Enclosing the natural occupation numbers of HGaS

HGaS is linear, in the order H–Ga–S along z. It has Ga–H = 1.54 Å and Ga–S = 2.02 Å. Ĥ is the Coulomb Hamiltonian of 10 electrons (38 more are frozen) in 9 orbitals: 10σ² 11σ² 12σ² 5π⁴ of Hartree–Fock (RHF) in cc-pVDZ, and the 4 virtual combinations closest to the STO-3G space. Its rounded integrals define a finite-basis problem, not the continuum one. Energies are in mEh, with totals counted from E(RHF) = −2321.348 Eh. The Fock levels are 10σ −876 (77% on S), 11σ −582 (52% on Ga), 12σ −428 (61% on S), 5π −345 (82% on S), 6π 143 (82% on Ga), 13σ 184 (43% on Ga) and 14σ 669 (56% on Ga). Percentages are uncertified weights of orbitals on atoms and, below, of vectors in excitations i → a of the RHF determinant (only the largest are listed).

ψ is the lowest of 1436 ¹A₁ states (in C₂v), and n₁ ≥ … ≥ n₉ are the eigenvalues of its spin-summed one-electron density matrix. Given sharp floors L under its energy and β under the next level, bound them from the energies E and occupations of trial states φ: configuration interaction with at most a given number of unpaired electrons, the seniority. Bounds are rounded outwards. Widths are taken from the printed bounds; other table entries, intermediate steps and diagnostics use unrounded values.

As an exception, sums of occupations come from their rounded bounds. The margin (±) from Weyl's inequality is rounded up.

The second ¹A₁ level (89% 5π → 6π), rounded down, is β = 152. A verified Cholesky factorization of Ĥ − β plus a rank-one term proves that only ψ lies below it (this step needs the whole matrix, and is not timed below). A converged Temple bound gives L ≈ −63.0963. By Eckart, the angle between φ and ψ has sin²θ ≤ (E − L)/(β − L). Half of any orbital's occupation is a probability, sin²α, and no measurement separates two states by more than their angle, so α moves by at most θ. By min–max this holds for each n_k.

Seniority 4 lies 0.87709 above L, so θ ≤ arcsin √(0.87709/215.096) ≈ 0.06391. Its n₆ = 0.0483 has α = 0.1560, so ψ's lies between 2 sin²(0.1560 − θ) and 2 sin²(0.1560 + θ), in [0.016, 0.096]. Its n₅ = 1.9615 has α = 1.4317, so ψ's lies between 2 sin²(1.4317 − θ) and 2 sin²(1.4317 + θ), in [1.918, 1.989]. Weyl's inequality with the trace distance gives only n₆ = 0.0483 ± 0.128, which does not even prove it positive. The last column divides by the uncertified true n₆ = 0.0499.
φ | dimension | ms to find φ | E − L | θ ≤ | true θ (uncertified) | n₅ of φ | of ψ | n₆ of φ | of ψ | width/n₆
RHF | 1 | <0.1 | 63.1 | 0.573 | 0.28 | 2 | [1.413, 2] | 0 | [0, 0.587] | 12
seniority 0 | 126 | 1 | 41.9 | 0.458 | 0.23 | 1.9890 | [1.486, 2] | 0.0147 | [0, 0.535] | 11
seniority 2 | 546 | 27 | 32.3 | 0.399 | 0.20 | 1.9758 | [1.526, 2] | 0.0271 | [0, 0.485] | 9.7
seniority 4 | 1066 | 170 | 0.877 | 0.0640 | 0.025 | 1.9615 | [1.918, 1.989] | 0.0483 | [0.016, 0.096] | 1.6
seniority 6 | 1366 | 540 | 0.129 | 0.0245 | 0.0078 | 1.9605 | [1.945, 1.973] | 0.0497 | [0.035, 0.067] | 0.64

With seniority 6's θ ≤ 0.0245:
occupation | φ's natural orbital | in φ | α | in ψ
n₁ | 90% 10σ | 1.9978 | 1.5373 | [1.9932, 1.9999]
n₂ | 89% 11σ | 1.9722 | 1.4525 | [1.959, 1.983]
n₃, n₄ | 100% 5π | 1.9652 | 1.4385 | [1.951, 1.977]
n₅ | 87% 12σ | 1.9605 | 1.4298 | [1.945, 1.973]
n₆ | 100% 13σ | 0.0497 | 0.1583 | [0.035, 0.067]
n₇, n₈ | 100% 6π | 0.0382 | 0.1387 | [0.025, 0.053]
n₉ | 100% 14σ | 0.0130 | 0.0808 | [0.006, 0.023]

The weak occupations, from n₆ on, add up to [0.09, 0.20], while 10 less the others gives [0.09, 0.21]. Between 0.02 and 1.98, a common rule for choosing active orbitals, lie n₃ to n₈, and n₂ and n₉ remain undecided. Lowering L by 0.1 would widen n₆ to [0.031, 0.073], by 1 to [0.014, 0.105] and by 10 to [0, 0.265].

Varying Ga–S, with new orbitals, seniority 6 gives:
Ga–S | E − L | β − L | θ ≤ | n₅ of φ | of ψ | n₆ of φ | of ψ
1.80 Å | 0.106 | 265 | 0.0200 | 1.9684 (12σ) | [1.957, 1.978] | 0.0394 (13σ) | [0.029, 0.052]
2.02 Å | 0.129 | 215 | 0.0245 | 1.9605 (12σ) | [1.945, 1.973] | 0.0497 (13σ) | [0.035, 0.067]
2.40 Å | 0.117 | 151 | 0.0279 | 1.9273 (12σ) | [1.905, 1.947] | 0.0804 (13σ) | [0.059, 0.104]
2.70 Å | 0.0562 | 115 | 0.0222 | 1.8962 (12σ) | [1.875, 1.915] | 0.1077 (13σ) | [0.088, 0.129]
3.20 Å | 0.00283 | 79 | 0.00599 | 1.9063 (12σ) | [1.901, 1.912] | 0.0983 (13σ) | [0.093, 0.104]